Ising model on the fcc lattice: how to share the energy among clusters

The infinite fcc lattice consists of the integer points (x, y, z) with x + y + z even, with metric R² = x² + y² + z². Each site has a spin σ = ±1, and H = Σ J σᵢσⱼ − Σ h σᵢ, counting each pair once, with couplings labelled by symmetry class.

class | R² | example | pairs per site
1 | 2 | (0,0,0) to (1,1,0) | 6
3 | 6 | (0,0,0) to (2,1,1) | 12

Bound the ground-state energy per site, E₀, for (J₁, J₃, h) = (6, 5, 39), (4, −1, 11) and (3, −1, 16).

With spatial averages M = ⟨σ⟩ and C = ⟨σᵢσⱼ⟩, the energy per site is E = 6J₁C₁ + 12J₃C₃ − hM. If a cluster's energy ε averages to E over its symmetry images, then E₀ ≥ min ε. Equal shares divide each coefficient by the number of such terms in the cluster. Optimized shares, from a linear program, move weight between terms that are congruent under the lattice's symmetries. Consistent marginals also allow differences of congruent products that are not in H, which average to zero too. Every bound is checked exactly on all states. The clusters need not be nested, and a site's letter also stands for its value.

sites | cluster | terms in M, C₁, C₃ | states up to symmetry
7 | a (0,1,−1), b (1,2,−1), c (0,0,0), d (1,1,0), e (2,2,0), f (1,0,1), g (2,1,1) | 7, 12, 6 | 26
8 | a (2,−1,−1), b (−1,2,−1), c (0,0,0), d (1,1,0), e (1,0,1), f (0,1,1), g (−1,−1,2), k (2,2,2) | 8, 6, 12 | 35
10 | a (0,0,0), b (1,1,0), c (2,2,0), d (1,0,1), e (0,1,1), f (2,1,1), g (1,2,1), k (2,0,2), l (1,1,2), m (0,2,2) | 10, 24, 12 | 90
13 | a (1,0,−1), b (0,1,−1), c (2,1,−1), d (1,2,−1), e (0,0,0), f (2,0,0), g (1,1,0), k (0,2,0), l (2,2,0), m (1,0,1), o (0,1,1), p (2,1,1), r (1,2,1) | 13, 36, 24 | 288
14 | a (0,0,0), b (2,0,0), c (1,1,0), d (0,2,0), e (2,2,0), f (1,0,1), g (0,1,1), k (2,1,1), l (1,2,1), m (0,0,2), o (2,0,2), p (1,1,2), r (0,2,2), s (2,2,2) | 14, 36, 24 | 554

The 8-site cluster can be checked by hand. The table below lists its states up to symmetry, with their sums of the terms in M, C₁, C₃, and their energies.
For (6, 5, 39), equal shares for (M, C₁, C₃) are (−39/8, 6, 5), which gives ε₁ ≥ −159/4. Adding (9/8)(a + b + g + k) − (9/8)(c + d + e + f), which averages to 0, gives ε₁′ ≥ −33.
For (4, −1, 11), equal shares are (−11/8, 4, −1), which gives ε₂ ≥ −57/4. Adding (9/8)(a + b + g + k) − (9/8)(c + d + e + f), which averages to 0, gives ε₂′ ≥ −12.
For (3, −1, 16), equal shares are (−2, 3, −1), which gives ε₃ ≥ −18. Adding 3(a + b + g + k) − 3(c + d + e + f), which averages to 0, gives ε₃′ ≥ −12.

abcdefgk | sums of its terms | 8ε₁ | 2ε₁′ | 8ε₂ | 2ε₂′ | ε₃ | ε₃′
++++++++ | 8, 6, 12 | 456 | 114 | 8 | 2 | −10 | −10
+++++++− | 6, 6, 6 | 294 | 69 | 78 | 15 | 0 | −6
++++++−− | 4, 6, 0 | 132 | 24 | 148 | 28 | 10 | −2
+++++−++ | 6, 0, 6 | 6 | 6 | −114 | −24 | −18 | −12
+++++−+− | 4, 0, 4 | 4 | 1 | −76 | −19 | −12 | −12
+++++−−− | 2, 0, 2 | 2 | −4 | −38 | −14 | −6 | −12
++++−−++ | 4, −2, 0 | −252 | −54 | −108 | −18 | −14 | −2
++++−−+− | 2, −2, 2 | −94 | −19 | −102 | −21 | −12 | −6
++++−−−− | 0, −2, 4 | 64 | 16 | −96 | −24 | −10 | −10
+++−++−+ | 4, 0, 0 | −156 | −39 | −44 | −11 | −8 | −8
+++−++−− | 2, 0, −2 | −158 | −44 | −6 | −6 | −2 | −8
+++−+−−+ | 2, −2, −2 | −254 | −59 | −70 | −13 | −8 | −2
+++−+−−− | 0, −2, 0 | −96 | −24 | −64 | −16 | −6 | −6
+++−−−++ | 2, 0, −6 | −318 | −66 | 26 | 20 | 2 | 20
+++−−−+− | 0, 0, 0 | 0 | 9 | 0 | 9 | 0 | 12
+++−−−−+ | 0, 0, −4 | −160 | −31 | 32 | 17 | 4 | 16
+++−−−−− | −2, 0, 2 | 158 | 44 | 6 | 6 | 2 | 8
++−−++−− | 0, −2, −4 | −256 | −64 | −32 | −8 | −2 | −2
++−−+−−− | −2, 0, −2 | −2 | 4 | 38 | 14 | 6 | 12
++−−−−++ | 0, 6, −12 | −192 | −30 | 288 | 90 | 30 | 54
++−−−−+− | −2, 6, −6 | 126 | 45 | 262 | 79 | 28 | 46
++−−−−−− | −4, 6, 0 | 444 | 120 | 236 | 68 | 26 | 38
+−++++−− | 2, 6, −6 | −30 | −21 | 218 | 41 | 20 | 2
+−+++−−− | 0, 0, 0 | 0 | −9 | 0 | −9 | 0 | −12
+−++−+−− | 0, 0, −4 | −160 | −49 | 32 | −1 | 4 | −8
+−++−−−− | −2, −2, 2 | 62 | 11 | −58 | −19 | −4 | −10
+−+−−+−− | −2, −2, −2 | −98 | −29 | −26 | −11 | 0 | −6
+−+−−−−− | −4, 0, 4 | 316 | 79 | 12 | 3 | 4 | 4
+−−−−+−− | −4, 0, 0 | 156 | 39 | 44 | 11 | 8 | 8
+−−−−−−− | −6, 6, 6 | 762 | 195 | 210 | 57 | 24 | 30
−−++++−− | 0, 6, −12 | −192 | −66 | 288 | 54 | 30 | 6
−−+++−−− | −2, 0, −6 | −162 | −54 | 70 | 4 | 10 | −8
−−++−−−− | −4, −2, 0 | 60 | 6 | −20 | −14 | 2 | −10
−−+−−−−− | −6, 0, 6 | 474 | 114 | 18 | 0 | 6 | 0
−−−−−−−− | −8, 6, 12 | 1080 | 270 | 184 | 46 | 22 | 22

For (6, 5, 39), take σ = −1 only where y ≡ 0 mod 2 (2-site cell, L1₀ order). Its moments (M, C₁, C₃) are (0, −1/3, −1/3), so E₀ ≤ −32. The table gives a lowest state of each cluster under equal shares, and its lower bounds. Gaps, in brackets, are relative to the ordering energy (a uniformly random configuration’s energy minus this one’s), 32. An entry “same” repeats the bound to its left.

sites | lowest state | equal | optimized | marginals
7 | ++−−−++ | −263/7 (17%) | −32 | same
8 | +++−−−++ | −159/4 (24%) | −33 (3.1%) | same
10 | −+−++++−+− | −339/5 (112%) | −183/5 (14%) | −615/19 (1.2%)
13 | ++++−−−−−++++ | −41 (28%) | −32 | same
14 | ++−++−−−−++−++ | −543/7 (142%) | −375/11 (6.5%) | −32

So E₀ = −32. On 7 sites equal shares pick ++−−−++, which, averaged over the cluster's symmetries, gives ⟨d⟩ = −1 but ⟨a⟩ = 1/3, although these are congruent. On 10 sites optimized shares still allow ++++−+−+−− (4/5) and −+−++++−+− (1/5), which give ⟨bdf⟩ = 1 but ⟨abd⟩ = −3/5.

For (4, −1, 11), take σ = −1 only where 2x + z ≡ 0, 1 mod 4 (4-site cell, chalcopyrite-like order). Its moments are (0, −1/3, 1/3), so E₀ ≤ −12. Gaps, in brackets, are relative to the ordering energy, 12. Consistent marginals gain nothing over optimized shares on these clusters.

sites | lowest state | equal | optimized
7 | +−−+++− | −179/7 (113%) | −71/3 (97%)
8 | +++++−++ | −57/4 (19%) | −12
10 | ++−−−+++−+ | −71/5 (18%) | −12
13 | +++−−−−+++++− | −189/13 (21%) | −12
14 | ++−+−−−+++−+−− | −14 (17%) | −12

So E₀ = −12. On 7 sites equal shares pick +−−+++−, which gives ⟨ad⟩ = 0 but ⟨ab⟩ = −1.

For (3, −1, 16), take σ = −1 only where 2x + z ≡ 0 mod 4 (4-site cell, D0₂₂ order). Its moments are (1/2, 0, 1/3), so E₀ ≤ −12. Gaps, in brackets, are relative to the ordering energy, 12. Consistent marginals gain nothing over optimized shares on these clusters.

sites | lowest state | equal | optimized
7 | +++−+++ | −164/7 (95%) | −70/3 (94%)
8 | +++++−++ | −18 (50%) | −12
10 | ++++−+−−++ | −139/10 (16%) | −12
13 | ++++++−++++++ | −254/13 (63%) | −14 (17%)
14 | ++++−−−++++++− | −104/7 (24%) | −12

So E₀ = −12.

The linear programs for the two largest clusters took 0.1 s on 13 sites and 0.2 s on 14 sites.